⁶¹Zn in the p3/2–f5/2–p1/2–g9/2 shell model with a Gaussian force

⁶¹Zn is modelled as two protons and three neutrons outside an inert ⁵⁶Ni core, in the finite basis of the orbits 1p3/2, 0f5/2, 1p1/2 and 0g9/2 at ε = 0, 0.8, 1.1 and 3.5 MeV. They interact only through the force v exp(−r₁₂²/b²), for oscillator orbitals of length b, with v = −36, −24, 12 and 60 MeV in triplet-even, singlet-even, triplet-odd and singlet-odd states. Bound the ground-state energy E, the lowest of 29,440 levels.

Bounds are rounded outwards (lower ones down, upper ones up). Gaps come from the printed numbers, and each set of other percentages is rounded to sum to 100%, counting any unlisted rest.

Some diagonal elements of the interaction V, in MeV:
p3/2–p3/2, J = 0…3: −1.33, −0.19, −0.18, −2.10
p3/2–f5/2, J = 1…4: −2.56, −1.05, −0.62, −0.33 (T = 0) and 0.60, 0.21, 0.15, −0.42 (T = 1)
f5/2–f5/2, J = 0…5: −0.69, 0.39, −0.17, −0.30, 0.05, −1.84
Between J = 0 pairs in p3/2, f5/2, p1/2, g9/2, V ≈ [−1.33, −0.50, −1.25, −0.50; −0.50, −0.69, −0.26, −1.49; −1.25, −0.26, −0.45, −0.46; −0.50, −1.49, −0.46, −0.95].

Average over all determinants of protons (p3/2)², neutrons (p3/2)³. Pair counts times means of the unrounded V, isospin 0 then 1, are 3.75·(−1.529) + 6.25·(−0.372) for p3/2–p3/2. With Σε = 0, this centroid gives E ≤ −8.05.

H is the sum over 10 pairs of V + (ε₁ + ε₂)/4, whose lowest eigenvalues, with their (J, T), are at least −3.550 (1⁺, 0), −3.020 (1⁺, 0), −2.617 (0⁺, 1) and −2.223 (3⁺, 0). So E ≥ 10·(−3.550) ≥ −35.50. By Sasaki's bound one pair state holds at most (5 − 1)/2 = 2 pairs, so filling the multiplets gives E ≥ 6·(−3.550) + 4·(−3.020) ≥ −33.38.

Minimizing ⟨H⟩ over two-body density matrices that obey necessary conditions gives a lower bound. Coupled to good angular momentum, the matrix has 133 entries, with ⟨T²⟩ ≥ 3/4. D, Q and G require ⟨O†O⟩ ≥ 0 for O = aa, a†a† and a†a, and T1 and T2 require ⟨O†O + OO†⟩ ≥ 0 for a†a†a† and a†a†a, in blocks labelled by the rank, parity and isospin of O. Where a row's optimum clearly violates a block not yet imposed, one is named.
conditions | blocks, largest size | E ≥ | gap | violated eigenvalue | time
D | 26, 6 | −29.90 | 265% | G(1⁺, 0): −0.78 | 40 ms
DQ | 52, 6 | −29.90 | 265% | G(1⁺, 0): −0.78 | 80 ms
DG | 58, 9 | −17.69 | 61% | T2(3/2⁻, 1/2): −0.086 | 0.1 s
DQG | 84, 9 | −17.69 | 61% | T2(3/2⁻, 1/2): −0.086 | 0.1 s
+T1 | 130, 34 | −17.69 | 61% | T2(3/2⁻, 1/2): −0.086 | 0.7 s
+T2 | 181, 102 | −16.51 | 41% | – | 11 s
From above, Hartree–Fock (0.3 s) gives −12.68 and diagonalization in the better parity sector (14,899 states, 0.3 s) gives −14.04. So −16.51 ≤ E ≤ −14.04 MeV, with the lower bound from the +T2 row, whose own certificate isn't printed. Gaps to that upper bound are shares of 5.99 MeV, the trial state's gain below the centroid.

In the trial state, the DQG certificate's squares make up its gap of 3.65 MeV (G 90%, D 10%). Of its 32 G blocks, these matter most. Listed, from unrounded values, are the lowest eigenvalue at the DQ optimum, the MeV lost if the block is dropped, its squares' value in the trial state, and the main transitions in its leading square.
block | eigenvalue | loss | value | transitions
(1⁺, 0) | −0.78 | 2.3 | 0.62 | 93% g9/2→g9/2, 6% f5/2→f5/2
(1⁺, 1) | −0.33 | 0.48 | 2.03 | 23% p3/2→p3/2, 21% g9/2→g9/2, 20% p1/2→p3/2
(2⁺, 0) | −0.48 | 0.20 | 0.13 | 43% f5/2→p3/2, 38% f5/2→p1/2, 9% p1/2→f5/2
(2⁺, 1) | −0.13 | 0.14 | 0.19 | 30% f5/2→p1/2, 24% g9/2→g9/2, 14% p1/2→p3/2
(3⁻, 0) | −0.18 | 0.069 | 0.10 | 92% g9/2→p3/2
(3⁺, 0) | −0.44 | 0.054 | 0.10 | 84% g9/2→g9/2, 8% f5/2→f5/2, 6% f5/2→p3/2
(5⁻, 0) | −0.16 | 0.047 | 0.07 | 63% g9/2→p1/2, 25% g9/2→p3/2, 6% g9/2→f5/2
(0⁺, 1) | 0.02 | 0.015 | 0.02 | 90% g9/2→g9/2, 9% f5/2→f5/2

The orbits' occupations (uncertified), and the number of pairs in the fullest J = 0 isotriplet, with I the total spin:
optimum | p3/2 | f5/2 | p1/2 | g9/2 | pairs | ⟨I²⟩
DQ | 2.52 | 0.96 | 1.02 | 0.50 | 6.00 | −84.9
DQG | 2.99 | 0.63 | 1.20 | 0.17 | 1.45 | 0.04
+T1 | 2.99 | 0.63 | 1.20 | 0.17 | 1.45 | 0.04
+T2 | 3.38 | 0.41 | 1.11 | 0.10 | 1.72 | 0.3
Hartree–Fock | 3.86 | 0.13 | 1.01 | 0 | 1.00 | 10.2
diagonalization | 3.82 | 0.19 | 0.96 | 0.03 | 1.35 | 3.8
The +T2 optimum is still no state, as an odd number of nucleons has ⟨I²⟩ ≥ 3/4.

With ⟨H⟩ ≤ −14.04 added, the last rung proves that the lowest state has, on average, 1.56 to 4.71 nucleons in p3/2, 0.00 to 2.08 in f5/2, 0.14 to 2.62 in p1/2 and 0.00 to 1.00 in g9/2. So p3/2 holds at least 0.29 fewer than the 5 of simple filling.